Which solvable potential comes closest to a sum of two powers?

In the continuum in three dimensions, H = −∇² + V(r) (ħ = 1, mass ½), with V(r) = √r − 0.2/√r. With n radial nodes, bound the levels (n = 0, ℓ = 1), (n = 0, ℓ = 2), (n = 1, ℓ = 1) and (n = 2, ℓ = 0) by pointwise comparison with solvable potentials. Errors, in brackets, are relative to the kinetic energy.

Bounds are rounded outwards (lower ones down, upper ones up). Errors and the gap come from the printed numbers.

Let U be V plus the centrifugal term. If U − W ≥ c everywhere, min–max puts each level above c plus W's level, and U − W ≤ c puts it below. Each c is proved in interval arithmetic, for rounded parameters. Only some of the forms tried are listed. On each side the last is the best, leaving aside any that barely improves on a simpler one. Errors are measured from the middle of the node count's interval.

For n = 0, ℓ = 1, U = √r − 0.2/√r + 2/r², and a validated node count gives 2.1870 < E < 2.1871, with a kinetic energy near 0.483.
- The Coulomb form, W = s(s − 1)/r² − b/r, has the level −b²/(2n + 2s)². With s = 2 and b = 2.72: W = 2/r² − 2.72/r and U − W ≥ 2.5231, tightest at r ≈ 3.0. Adding −(2.72/4)² ≈ −0.4624 gives E ≥ 2.060 (26%).
- The Pöschl–Teller form, W = α²s(s − 1)/sinh²(αr) − α²b(b + 1) sech²(αr), has the level −α²(b − s − 2n)² if b > s + 2n. With α = 0.21, s = 1.78 and b = 5.6: W = 0.06122844/sinh²(0.21r) − 1.629936 sech²(0.21r) and U − W ≥ 2.8178, tightest at r ≈ 1.9 and 4.4. Adding −(0.21·3.82)² ≈ −0.6435 gives E ≥ 2.174 (2.7%).
- From below, the search found no gain from moving s away from 2 in the Coulomb form.
- The oscillator form, W = s(s − 1)/r² + b²r², has the level b(4n + 2s + 1). With s = 2 and b = 0.2: W = 2/r² + 0.04r² and U − W ≤ 1.274, tightest at r ≈ 3.5. Adding 0.2·5 ≈ 1.0000 gives E ≤ 2.274 (18%).
- The trigonometric Rosen–Morse form, W = s(s − 1)α²/sin²(αr) − bα cot(αr), has the level −b²/(2n + 2s)² + α²(n + s)² inside a wall at π/α. With α = 0.29, s = 2.47 and b = 2.86: W = 0.30535869/sin²(0.29r) − 0.8294 cot(0.29r) and U − W ≤ 2.024, tightest at r ≈ 1.8 and 4.3. Adding 0.7163² − (2.86/4.94)² ≈ 0.1779 gives E ≤ 2.202 (3.1%).
- From above, the search found no gain from moving s away from 2 in the oscillator form.
The gap is 5.8%. This is how far the two best curves lie from U:
r | 1.3 | 2.2 | 3.3 | 4.7 | 6.3
probability inside r | 2% | 16% | 50% | 85% | 98%
Pöschl–Teller, below | 0.0432 | 0.0027 | 0.0068 | 0.0007 | 0.0460
trigonometric Rosen–Morse, above | 0.0342 | 0.0046 | 0.0064 | 0.0018 | 0.0869

For n = 0, ℓ = 2, U = √r − 0.2/√r + 6/r², and a validated node count gives 2.56064 < E < 2.56065, with a kinetic energy near 0.551.
- Coulomb, with s = 3 and b = 4.38: W = 6/r² − 4.38/r and U − W ≥ 2.9943, tightest at r ≈ 4.1. Adding −(4.38/6)² ≈ −0.5329 gives E ≥ 2.461 (18%).
- Pöschl–Teller, with α = 0.16, s = 2.73 and b = 7.91: W = 0.12090624/sinh²(0.16r) − 1.80423936 sech²(0.16r) and U − W ≥ 3.24075, tightest at r ≈ 2.7 and 5.5. Adding −(0.16·5.18)² ≈ −0.68691 gives E ≥ 2.5538 (1.2%).
- Oscillator, with s = 3 and b = 0.161: W = 6/r² + 0.025921r² and U − W ≤ 1.5032, tightest at r ≈ 4.7. Adding 0.161·7 ≈ 1.1270 gives E ≤ 2.631 (13%).
- Trigonometric Rosen–Morse, with α = 0.2, s = 3.78 and b = 5.06: W = 0.420336/sin²(0.2r) − 1.012 cot(0.2r) and U − W ≤ 2.44437, tightest at r ≈ 3.0 and 5.7. Adding 0.756² − (5.06/7.56)² ≈ 0.12356 gives E ≤ 2.5680 (1.3%).

For n = 1, ℓ = 1, U = √r − 0.2/√r + 2/r², and a validated node count gives 2.7595 < E < 2.7596, with a kinetic energy near 0.590.
- Coulomb, with s = 2 and b = 4.36: W = 2/r² − 4.36/r and U − W ≥ 2.9894, tightest at r ≈ 4.1. Adding −(4.36/6)² ≈ −0.5280 gives E ≥ 2.461 (51%).
- Pöschl–Teller, with α = 0.16, s = 1.75 and b = 8.47: W = 0.0336/sinh²(0.16r) − 2.05339904 sech²(0.16r) and U − W ≥ 3.3066, tightest at r ≈ 1.8 and 6.8. Adding −(0.16·4.72)² ≈ −0.5703 gives E ≥ 2.736 (4.0%).
- Oscillator, with s = 2 and b = 0.138: W = 2/r² + 0.019044r² and U − W ≤ 1.685, tightest at r ≈ 5.7. Adding 0.138·9 ≈ 1.2420 gives E ≤ 2.927 (28%).
- Trigonometric Rosen–Morse, with α = 0.22, s = 2.7 and b = 3.99: W = 0.222156/sin²(0.22r) − 0.8778 cot(0.22r) and U − W ≤ 2.4168, tightest at r ≈ 1.8 and 6.7. Adding 0.814² − (3.99/7.4)² ≈ 0.3719 gives E ≤ 2.789 (5.0%).

For n = 2, ℓ = 0, U = √r − 0.2/√r, and a validated node count gives 2.9579 < E < 2.9580, with a kinetic energy near 0.629.
- Pöschl–Teller, with α = 0.18, s = 0.84 and b = 8.13: W = −0.00435456/sinh²(0.18r) − 2.40495156 sech²(0.18r) and U − W ≥ 3.2335, tightest at r ≈ 0.76 and 7.3. Adding −(0.18·3.29)² ≈ −0.3507 gives E ≥ 2.882 (12%).
- Oscillator, with s = 1 and b = 0.121: W = 0.014641r² and U − W ≤ 1.8541, tightest at r ≈ 6.8. Adding 0.121·11 ≈ 1.3310 gives E ≤ 3.186 (36%).
- Trigonometric Rosen–Morse, with α = 0.22, s = 1.87 and b = 3.41: W = 0.07874196/sin²(0.22r) − 0.7502 cot(0.22r) and U − W ≤ 2.5326, tightest at r ≈ 1.2 and 8.1. Adding 0.8514² − (3.41/7.74)² ≈ 0.5308 gives E ≤ 3.064 (17%).

By these comparisons, the step from (n = 0, ℓ = 2) up to (n = 1, ℓ = 1) is between 0.168 and 0.236, which proves their order.